Keeping one direction of a positive remainder for a quadratic-plus-quartic potential in three dimensions

(a) A particle in three dimensions has H = −∇² + V with V = r⁴/4 + 9r² (ħ²/2m = 1). E₀ is its lowest energy. Compare V with a solvable potential, then improve that bound by the Cauchy–Schwarz inequality.
(b) As in (a), with V = r⁴/2 + 9r².

Bounds are rounded outwards (lower ones down, upper ones up). Percentages come from the rounded numbers as printed.

(a) The ground state has no node, so work among radial states. Here ∇²ψ = ψ″ + 2ψ′/r, with weight r².

With the harmonic potential V₀ = 9r², H₀ has levels eₙ = 3(4n + 3). It has φ = e^(−3r²/2) at energy e₀ = 9 and a gap Δ = 12 above it. The remainder P = V − V₀ is nonnegative,
  V − V₀ = r⁴/4 ≥ 0
and dropping it gives E₀ ≥ 9.

Keep instead P ≥ |Pφ⟩⟨Pφ|/⟨P⟩ and H₀ ≥ e₀ + Δ(1 − |φ⟩⟨φ|). Their sum exceeds e₀ by at least the lower eigenvalue δ of a 2 × 2 matrix on the span of φ and Pφ, with trace Δ + ⟨P²⟩/⟨P⟩ and determinant Δ⟨P⟩. Averaging over the normalized φ², ⟨rⁿ⁺²⟩/⟨rⁿ⟩ = (n + 3)/6, so ⟨r⁴⟩ = 5/12 and ⟨r⁸⟩ = 35/48. Then
  ⟨P⟩ = ⟨r⁴/4⟩ = 5/48
  ⟨P²⟩ = ⟨r⁸/16⟩ = 35/768
  trace = 12 + (35/768)/(5/48) = 199/16 and determinant = 5/4
so E₀ ≥ 9 + δ = 9 + 199/32 − √((199/32)² − 5/4) > 9.10132. From above, φ itself gives E₀ ≤ 9 + 5/48 = 437/48 < 9.10417.

Take ψ = (1 + 3r²/16)φ with φ = e^(−27r²/16), so that ψ′/φ = −81r³/128 − 3r. Averaging over the normalized φ², ⟨rⁿ⁺²⟩/⟨rⁿ⟩ = 4(n + 3)/27, so ⟨r²⟩ = 4/9, ⟨r⁴⟩ = 80/243, ⟨r⁶⟩ = 2240/6561 and ⟨r⁸⟩ = 8960/19683. Then
  norm = ⟨9r⁴/256 + 3r²/8 + 1⟩ = 5/432 + 1/6 + 1 = 509/432
  kinetic = ⟨6561r⁶/16384 + 243r⁴/64 + 9r²⟩ = 35/256 + 5/4 + 4 = 1379/256
  potential = ⟨9r⁸/1024 + 105r⁶/256 + 29r⁴/8 + 9r²⟩ = 35/8748 + 1225/8748 + 290/243 + 4 = 1297/243
and E₀ ≤ (1379/256 + 1297/243)/(509/432) < 9.10185.

So 9.10132 ≤ E₀ ≤ 9.10185, a gap of 0.0058% of the zero-point energy. Numerically (uncertified) E₀ ≈ 9.101650. On the same scale the lower bounds 9.00000 and 9.10132 miss it by 1.1% and 0.0036%, and the upper bounds 9.10417 and 9.10185 by 0.028% and 0.0022%. The projection recovers 99.7% of what dropping P lost.

(b) With the harmonic potential V₀ = 9r², H₀ has levels eₙ = 3(4n + 3). It has φ = e^(−3r²/2) at energy e₀ = 9 and a gap Δ = 12 above it. The remainder P = V − V₀ is nonnegative,
  V − V₀ = r⁴/2 ≥ 0
and dropping it gives E₀ ≥ 9.

Averaging over the normalized φ², ⟨rⁿ⁺²⟩/⟨rⁿ⟩ = (n + 3)/6, so ⟨r⁴⟩ = 5/12 and ⟨r⁸⟩ = 35/48. Then
  ⟨P⟩ = ⟨r⁴/2⟩ = 5/24
  ⟨P²⟩ = ⟨r⁸/4⟩ = 35/192
  trace = 12 + (35/192)/(5/24) = 103/8 and determinant = 5/2
so E₀ ≥ 9 + δ = 9 + 103/16 − √((103/16)² − 5/2) > 9.19719. From above, φ itself gives E₀ ≤ 9 + 5/24 = 221/24 < 9.20834.

Take ψ = (1 + 3r²/8)φ with φ = e^(−15r²/8), so that ψ′/φ = −45r³/32 − 3r. Averaging over the normalized φ², ⟨rⁿ⁺²⟩/⟨rⁿ⟩ = 2(n + 3)/15, so ⟨r²⟩ = 2/5, ⟨r⁴⟩ = 4/15, ⟨r⁶⟩ = 56/225 and ⟨r⁸⟩ = 112/375. Then
  norm = ⟨9r⁴/64 + 3r²/4 + 1⟩ = 3/80 + 3/10 + 1 = 107/80
  kinetic = ⟨2025r⁶/1024 + 135r⁴/16 + 9r²⟩ = 63/128 + 9/4 + 18/5 = 4059/640
  potential = ⟨9r⁸/128 + 105r⁶/64 + 29r⁴/4 + 9r²⟩ = 21/1000 + 49/120 + 29/15 + 18/5 = 2236/375
and E₀ ≤ (4059/640 + 2236/375)/(107/80) < 9.19990.

So 9.19719 ≤ E₀ ≤ 9.19990, a gap of 0.029% of the zero-point energy. Numerically (uncertified) E₀ ≈ 9.198738. On the same scale the lower bounds 9.00000 and 9.19719 miss it by 2.2% and 0.017%, and the upper bounds 9.20834 and 9.19990 by 0.10% and 0.013%. The projection recovers 99.2% of what dropping P lost.